Lehmann's bounds on two ¹Σ⁺ levels of BeLiHe⁷⁺ (line, R = 0.5 bohr)

Two electrons move in the continuum around fixed nuclei: Be, Li and He lie on a line in that order, with spacing R, where R = 0.5. In atomic units Ĥ = h₁ + h₂ + 1/r₁₂, with h = −∇²/2 − 4/r_Be − 3/r_Li − 2/r_He. Energies omit the nuclear repulsion, 6/0.5 + 12/0.5 + 8/1 = 44. The point group is C∞v, of whose rotations about the z axis only multiples of 45° are used to sort the states. In the sector ¹Σ⁺ (totally symmetric), the levels are E₀ ≤ E₁ ≤ …, with each multiplet counted once. Enclose the lowest few together.

Energy bounds are rounded outwards (lower ones and ρ down, upper ones up), and certified gaps are rounded up. The height above E₀ and its percentage come from the printed bounds.

The states of h below −1.94 are counted by the eigenvalues above 1 of its Birman–Schwinger kernel. Expanding that in 1950 Sturmians, with a bound on the rest, shows that eigenvalue number 31 is at most 0.965, so there are only 30: 10×σ + 6×π + 3×δ + φ. Gaussian orbitals |i⟩ approximate those, and 3×σ + 2×π more allow for correlation. Bounds on their residuals prove h ≥ Σ eᵢ|i⟩⟨i| − 1.94(1 − P), where P projects on all 37. These are the main ones used below, with their radius about the centre of charge, their mean inverse distance from each kind of centre (which shows where they sit) and their e:

orbital | √⟨r²⟩ | ⟨1/r_Be⟩ | ⟨1/r_Li⟩ | ⟨1/r_He⟩ | e
1σ | 0.442 | 3.42 | 3.03 | 1.42 | −17.239
2σ | 0.612 | 2.47 | 2.43 | 2.18 | −11.640
3σ | 1.03 | 1.27 | 1.71 | 1.51 | −6.768
4σ | 1.1 | 1.37 | 1.14 | 1.29 | −5.482
5σ | 1.5 | 0.98 | 0.95 | 0.89 | −4.596
6σ | 2.1 | 0.65 | 0.79 | 0.70 | −3.380

Without repulsion a configuration has its bare energy, the sum of its e. A state with an electron outside P is only known to lie above −17.239 − 1.94 = −19.179, a ceiling on every bound from these orbitals. Bazley's projection restores part of the repulsion: by Cauchy–Schwarz, 1/r₁₂ is at least the operator that is (Q r₁₂ Q)⁻¹ on a set Q of configurations and 0 elsewhere, so that replacement lowers every level.

Alone in Q, a configuration is lifted by 1/⟨r₁₂⟩, which is less than its true ⟨1/r₁₂⟩, while the others stay at their bare energies. The lowest few are:

sector | configuration | bare | ⟨r₁₂⟩ | bare + 1/⟨r₁₂⟩ | ⟨1/r₁₂⟩
¹Σ⁺ | (1σ)² | −17.239 − 17.239 = −34.478 | 0.5356 | −32.61 | 2.47
¹Σ⁺ | 1σ 2σ | −17.239 − 11.640 = −28.879 | 0.5808 | −27.16 | 2.39
¹Σ⁺ | 1σ 3σ | −17.239 − 6.768 = −24.007 | 1.021 | −23.03 | 1.45
¹Σ⁺ | (2σ)² | −11.640 − 11.640 = −23.280 | 0.7698 | −21.98 | 1.84
¹Σ⁺ | 1σ 4σ | −17.239 − 5.482 = −22.721 | 1.117 | −21.83 | 1.21
¹Σ⁺ | 1σ 5σ | −17.239 − 4.596 = −21.835 | 1.399 | −21.12 | 0.940
¹Σ⁺ | 1σ 6σ | −17.239 − 3.380 = −20.619 | 2.005 | −20.12 | 0.700

That projection supplies a ρ ≤ Eₙ. Take the lowest n Ritz functions ψ of K correlated Gaussians, with upper bounds λ and residuals r = (Ĥ − λ)ψ. If their matrix of (Ĥ − x)(Ĥ − ρ) has k negative eigenvalues, then at least k levels lie between x and ρ, so Eₙ₋ₖ > x. That is Lehmann's bound. Even with half its kinetic energy, h is certified to stay above −26. So with T the electrons' kinetic energy and any s > 0, Ĥ + c ≥ (T + s)/2 for c = 52 + s/2. Dividing the product by Ĥ + c gives a weighted bound, in which (ρ + c)μ takes the place of ‖r‖² when x is near λ, for a certified μ ≥ 2⟨r|(T + s)⁻¹|r⟩. For comparison, "one by one" estimates the gap from applying that to single functions from the top down, each taking as its ρ the better of the result for the level above and Bazley's bound on it.

¹Σ⁺ has 13·14/2 (σ⊗σ) + 8·9/2 (π⊗π) + 3·4/2 (δ⊗δ) + 1·2/2 (φ⊗φ) = 134 configurations. With Q made from the lowest orbitals:

orbitals | size of Q | E₀ ≥ | E₁ ≥ | E₂ ≥
1 | 1 | −32.611 | −28.879 | −24.007
2 | 3 | −32.543 | −27.129 | −24.007
4 | 4 | −32.527 | −27.128 | −24.007
5 | 7 | −32.477 | −27.102 | −22.946
7 | 16 | −32.457 | −27.022 | −22.931
13 | 22 | −32.449 | −27.014 | −22.930
18 | 47 | −32.434 | −26.998 | −22.885
30 | 83 | −32.424 | −26.985 | −22.868
33 | 101 | −32.399 | −26.910 | −22.862
37 | 134 | −32.276 | −26.821 | −22.744

Take n = 2, ρ = −22.744, s = 10 and c = 57. In brackets is each Ritz value's gap to its weighted lower bound, with both rounded outwards:

K | λ₀ | λ₁ | seconds
8 | −31.869 (1.953) | −26.309 (4.782) | 0.2
16 | −32.043 (0.612) | −26.528 (1.773) | 0.5
32 | −32.102 (0.125) | −26.605 (0.441) | 1
64 | −32.114 (0.019) | −26.624 (0.070) | 2.3
128 | −32.1157 (0.0020) | −26.6276 (0.0072) | 8.2
256 | −32.11594 (0.00019) | −26.62797 (0.00070) | 31

At K = 256, the certified gaps compare with the estimates from the matrix's diagonal alone:

level | ‖r‖²/(ρ − λ) | unweighted gap | μ(ρ + c)/(ρ − λ) | weighted gap | one by one
E₀ | 2.65/9.37194 ≈ 0.28 | 0.29 | 4.67×10⁻⁵·34.256/9.37194 ≈ 0.00017 | 0.00019 | 0.00026
E₁ | 2.48/3.88397 ≈ 0.64 | 0.64 | 7.87×10⁻⁵·34.256/3.88397 ≈ 0.00069 | 0.00070 | 0.00069

level | leading configurations (uncertified) | best enclosure | height above E₀
E₀ | (1σ)² 99% | [−32.11613, −32.11594] | —
E₁ | 1σ 2σ 97% | [−26.62867, −26.62797] | [5.48727, 5.48816] (±0.0081%)